From density inequalities to an energy bound: Fm²¹⁺

The fermium ion Fm²¹⁺ has 79 electrons and a fixed nucleus, with H = Σᵢ(−½∇ᵢ² − 100/rᵢ) + W (continuum, nonrelativistic, atomic units), where W sums 1/rᵢⱼ over 3081 pairs. A state with density ρ has kinetic energy T ≥ K∫ρ^(5/3) with K = 2.235 (Lieb–Thirring, with Frank, Hundertmark, Jex and Nam's constant), and ⟨W⟩ ≥ D(ρ) − C∫ρ^(4/3) with C = 1.68 (Lieb–Oxford), where D is the Hartree energy. Use them to bound Fm²¹⁺'s lowest energy E.

Bounds are rounded outwards (lower ones down, upper ones up). Gaps and percentages come from the printed numbers.

The Hartree–Fock determinant [Xe] 4f¹⁴ 5d¹⁰ 5f ²F° gives E ≤ −31140. It has T = 31140 against K∫ρ^(5/3) = 23199, and a repulsion 477 below its Hartree energy against the allowance C∫ρ^(4/3) = 1046 (ρ spherically averaged). So Lieb–Thirring gives away 7941, or 26% of T, and Lieb–Oxford 569.

Without W, Lieb–Thirring gives E ≥ −1.471 × 100² × 79^(1/3) ≥ −63119, where the exact shells give −100²(2/2 + 8/8 + 18/18 + 32/32 + 19/50) ≥ −43800. To keep W, use D(ρ) ≥ ∫Vρ − D(σ), which drops D(ρ − σ) ≥ 0. Here σ is a sum of Gaussians of charges q and radii a, with the potential V = Σq erf(r/a)/r. Then E ≥ 79μ − D(σ) + ∫min[Kρ^(5/3) − Cρ^(4/3) − (100/r − V + μ)ρ], minimized over ρ at each point. With (q, a) = (1.5, 0.0072), (8.6, 0.034), (27, 0.11), (41.8, 0.32) and μ = −25, E ≥ −47049. That is still 3249 below the bare shells.

Instead, apply Lieb–Thirring only to a share ε of T, just to tame the concave term, and keep the rest exact. As f(ρ) = εKρ^(5/3) − Cρ^(4/3) ≥ −C²ρ/(4εK), that costs about εT + 79C²/(4εK) = 31140ε + 24.9/ε, which suggests ε ≈ 0.028. The full bound is best at ε = 0.028, which leaves 79 electrons in h = −0.486∇² − 100/r + V − C²/(0.112K), a shift of about 11.3. Then (q, a) = (1.2, 0.0085), (4.9, 0.033), (13.6, 0.085), (32, 0.22), (27.4, 0.53) gives D(σ) ≤ 10819.90 (the unrounded sum of self-energies near 67.6, 290, 868, 1857, 565 and cross terms near 195, 216, 197, 70.0, 825, 795, 285, 2082, 783, 1724) and, per electron, the lower bounds 1s² −4508.64, 2s² −812.44, 2p⁶ −787.94, 3s² −228.95, 3p⁶ −216.97, 3d¹⁰ −194.64, 4s² −79.42, 4p⁶ −73.80, 4d¹⁰ −63.33, 4f¹⁴ −48.81, 5s² −37.81, 5p⁶ −35.48, 5d¹⁰ −31.31, 5f −26.11, so E ≥ −21621.91 − 10819.90 ≥ −32442.

A better line under f is a tangent to its convex envelope g, taken at the local value of σ: f(ρ) ≥ g(σ) + g′(σ)(ρ − σ). For ε = 0.04, g = f above ρ = (C/(2εK))³ = 830, where the determinant has about 21 electrons. Now h = −0.48∇² − 100/r + V + g′(σ), with (q, a) = (0.15, 0.0044), (1.2, 0.01), (5.1, 0.035), (13.4, 0.087), (32.1, 0.22), (27, 0.53). The tables give its terms at a few radii (adding V's parts as rounded), and then its filled levels beside the unscreened ones.

r | σ | V | g′(σ)
0.01 | 105000 | 15 + 101 + 160 + 173 + 165 + 57 = 671 | 226
0.03 | 14100 | 5 + 40 + 132 + 167 + 164 + 57 = 565 | 32.8
0.1 | 1450 | 1 + 12 + 51 + 120 + 154 + 57 = 395 | −6.27
0.3 | 108 | 0.5 + 4.0 + 17.0 + 44.7 + 101.2 + 51.9 = 219.3 | −7.89
1 | 0.926 | 0.1 + 1.2 + 5.1 + 13.4 + 32.1 + 26.8 = 78.7 | −7.89

subshell | electrons | −100²/(1.92n²) | determinant's orbital energy | level ≥
1s | 2 | −5208 | −4435 | −4362.33
2s | 2 | −1302 | −804 | −794.83
2p | 6 | −1302 | −780 | −773.69
3s | 2 | −579 | −224 | −224.43
3p | 6 | −579 | −212 | −213.71
3d | 10 | −579 | −190 | −193.31
4s | 2 | −326 | −73.1 | −76.26
4p | 6 | −326 | −67.3 | −71.00
4d | 10 | −326 | −56.6 | −60.97
4f | 14 | −326 | −41.6 | −46.80
5s | 2 | −208 | −29.2 | −34.76
5p | 6 | −208 | −26.6 | −32.53
5d | 10 | −208 | −22.0 | −28.45
5f | 1 | −208 | −16.5 | −23.25

With D(σ) ≤ 10822.25 (the unrounded sum of self-energies near 2.04, 57.4, 296, 823, 1869, 549 and cross terms near 18.6, 24.5, 26.0, 24.7, 8.62, 190, 207, 197, 69.0, 822, 829, 293, 2052, 760, 1704) and ∫[σg′(σ) − g(σ)] ≤ 341.86, E ≥ −21036.55 − 10822.25 − 341.86 ≥ −32201. Other shares, with σ refitted, give:

ε | constant shift: E ≥ | tangent: E ≥ | gain
0.01 | −33472 | −33462 | 10
0.02 | −32541 | −32459 | 82
0.08 | −33646 | −32413 | 1233
0.2 | −38459 | −33449 | 5010

Evaluating each step in the determinant splits the gap (uncertified):

step | constant, ε = 0.028 | tangent, ε = 0.04
Lieb–Oxford | 569 | 569
Lieb–Thirring on εT | 222 | 318
replacing f by a line | 495 | 163
D(ρ − σ) | 1 | 1
the rest (orbital relaxation, mesh and rounding) | 15 | 10

The pointwise, constant and tangent bounds miss the determinant by 51%, 4.2% and 3.4% of its energy. In the last, Lieb–Oxford causes 54% of the gap. The bound −32201 closes 92% of the bare shells' gap. Onsager's smearing, which needs no share of T, gives the best bound, E ≥ −31601. The pointwise, constant and tangent bounds took 0.4, 1 and 6 seconds, but the constant one started from the σ of Onsager's bound, which took 5.